Temple and Schur bounds for Fe₄ as a sulfide-bridged chain

All 4 sites are Fe²⁺ (s = 2). H = Σ J Sᵢ·Sⱼ over 3 bonds (model values, cm⁻¹):
J = 110 on 1–2
J = 100 on 2–3
J = 70 on 3–4
Bound E(S), the lowest energy of total spin S, and find the ground state's spin.

Bounds are rounded outwards (lower ones down, upper ones up), and the squared elements w and the terms of Schur's sum are rounded up. Errors and differences come from the printed numbers.

With S(…) summing spins, H is H₀ = 100 S(1,3)·S₂ plus V = 10 S₁·S₂ + 70 S₃·S₄. If S(1,3) and S(1,2,3) have spins a and b, H₀ has Kambe's levels ε = −50 a(a+1) + 50 b(b+1) − 300. Piece by piece,
  10 S₁·S₂ ≥ −10×2×(2 + 1) = −60
  70 S₃·S₄ ≥ −70×2×(2 + 1) = −420
So V ≥ −60 − 420 = −480.

By Weyl, a sector's nth level is at least its nth ε − 480; ρ is this bound for n = 2. Its first Kambe state has ⟨H⟩ = η ≥ E, where each bond of V adds J × projection factors × the dot product of the groups it joins. V's squared elements w to other states follow from 6j symbols, and only nonzero ones are listed. Temple gives E ≥ η − Σw/(ρ − η) if η < ρ. The Schur complement gives E ≥ L if L < ρ and Σ w/(ε − 480 − L) ≤ η − L.

S = 0, 5 multiplets: (a, b) = (4, 2) at ε = −1000, (3, 2) at −600, (2, 2) at −300, (1, 2) at −100, …
  η = −1000 + 10×(1/2)×(−10) + 70×(5/6)×(−6) = −1400, and ρ = −1080.
  To (3, 2) at −600: w = (10 + 70)²×9/7 < 8229
  Temple: E ≥ −1400 − 8229/320 ≥ −1425.8.
  Schur: L = −1424 works, as 8229/344 ≤ 23.93 ≤ 24.

S = 1, 12 multiplets: (a, b) = (4, 2) at ε = −1000, (3, 1) at −800, (4, 3) at −700, (3, 2) at −600, …
  η = −1000 + 10×(1/2)×(−10) + 70×(5/6)×(−5) = −4025/3, between −1341.67 and −1341.66, and ρ = −1280.
  To (3, 1) at −800: w = 70²×81/70 = 5670
  To (4, 3) at −700: w = 70²×5/9 < 2723
  To (3, 2) at −600: w = (6×10 + 5×70)²×1/28 < 6004
  To (3, 3) at −300: w = 70²×1/105 < 46.67
  Temple: E ≥ −1341.67 − 14443.67/61.66 ≥ −1576.0, worse than Weyl's −1480.
  Schur: L = −1413.8 works, as 5670/133.8 + 2723/233.8 + 6004/333.8 + 46.67/633.8 ≤ 42.38 + 11.65 + 17.99 + 0.08 = 72.1 ≤ 72.13.

S = 2, 16 multiplets: (a, b) = (4, 2) at ε = −1000, (3, 1) at −800, (4, 3) at −700, (2, 0) at −600, …
  η = −1000 + 10×(1/2)×(−10) + 70×(5/6)×(−3) = −1225, and ρ = −1280.
  To (3, 1) at −800: w = 70²×27/10 = 13230
  To (4, 3) at −700: w = 70²×10/7 = 7000
  To (3, 2) at −600: w = (2×10 + 70)²×9/28 < 2604
  To (3, 3) at −300: w = 70²×6/245 = 120
  Temple fails, as η ≥ ρ.
  Schur: L = −1388.8 works, as 13230/108.8 + 7000/208.8 + 2604/308.8 + 120/608.8 ≤ 121.6 + 33.53 + 8.44 + 0.2 = 163.77 ≤ 163.8.

S = 3, 17 multiplets: (a, b) = (4, 2) at ε = −1000, (3, 1) at −800, (4, 3) at −700, (3, 2) at −600, …
  η = −1000 + 10×(1/2)×(−10) + 0 = −1050, and ρ = −1280.
  To (3, 1) at −800: w = 70²×108/35 = 15120
  To (4, 3) at −700: w = 70²×15/7 = 10500
  To (3, 2) at −600: w = 10²×9/7 < 128.6
  To (3, 3) at −300: w = 70²×9/245 = 180
  Temple fails, as η ≥ ρ.
  Schur: L = −1345.5 works, as 15120/65.5 + 10500/165.5 + 128.6/265.5 + 180/565.5 ≤ 230.84 + 63.45 + 0.49 + 0.32 = 295.1 ≤ 295.5.

Diagonalization certifies −1415.0294 ≤ E(0) ≤ −1415.0293. Errors from that upper end, relative to η − E ≈ −1400 + 1415.0293 = 15.0293, with Schur and Ritz keeping the lowest Kambe states exactly:
  Weyl: ≥ −1480 (432%)
  Temple: ≥ −1425.8 (72%)
  1 state: ≥ −1424 (60%), ≤ −1400 (100%)
  2 states: ≥ −1415.42 (2.6%), ≤ −1414.32 (4.7%)
  3 states: ≥ −1415.044 (0.098%), ≤ −1415.000 (0.19%)
  4 states: ≥ −1415.0301 (<0.01%), ≤ −1415.0280 (<0.01%)
Second-order perturbation theory, −1400 − 8229/400 ≈ −1420.6, is too low by 37% of η − E.

For other spins Weyl gives E(4) ≥ −1480 from (4, 2), E(5) ≥ −1180 from (4, 3), E(6) ≥ −780 from (4, 4), and no less for the rest. Schur improves that to E(4) ≥ −1206. So S = 0 is lowest, by between −1413.8 + 1415.0293 = 1.2293 and −1341.66 + 1415.0294 = 73.3694 cm⁻¹.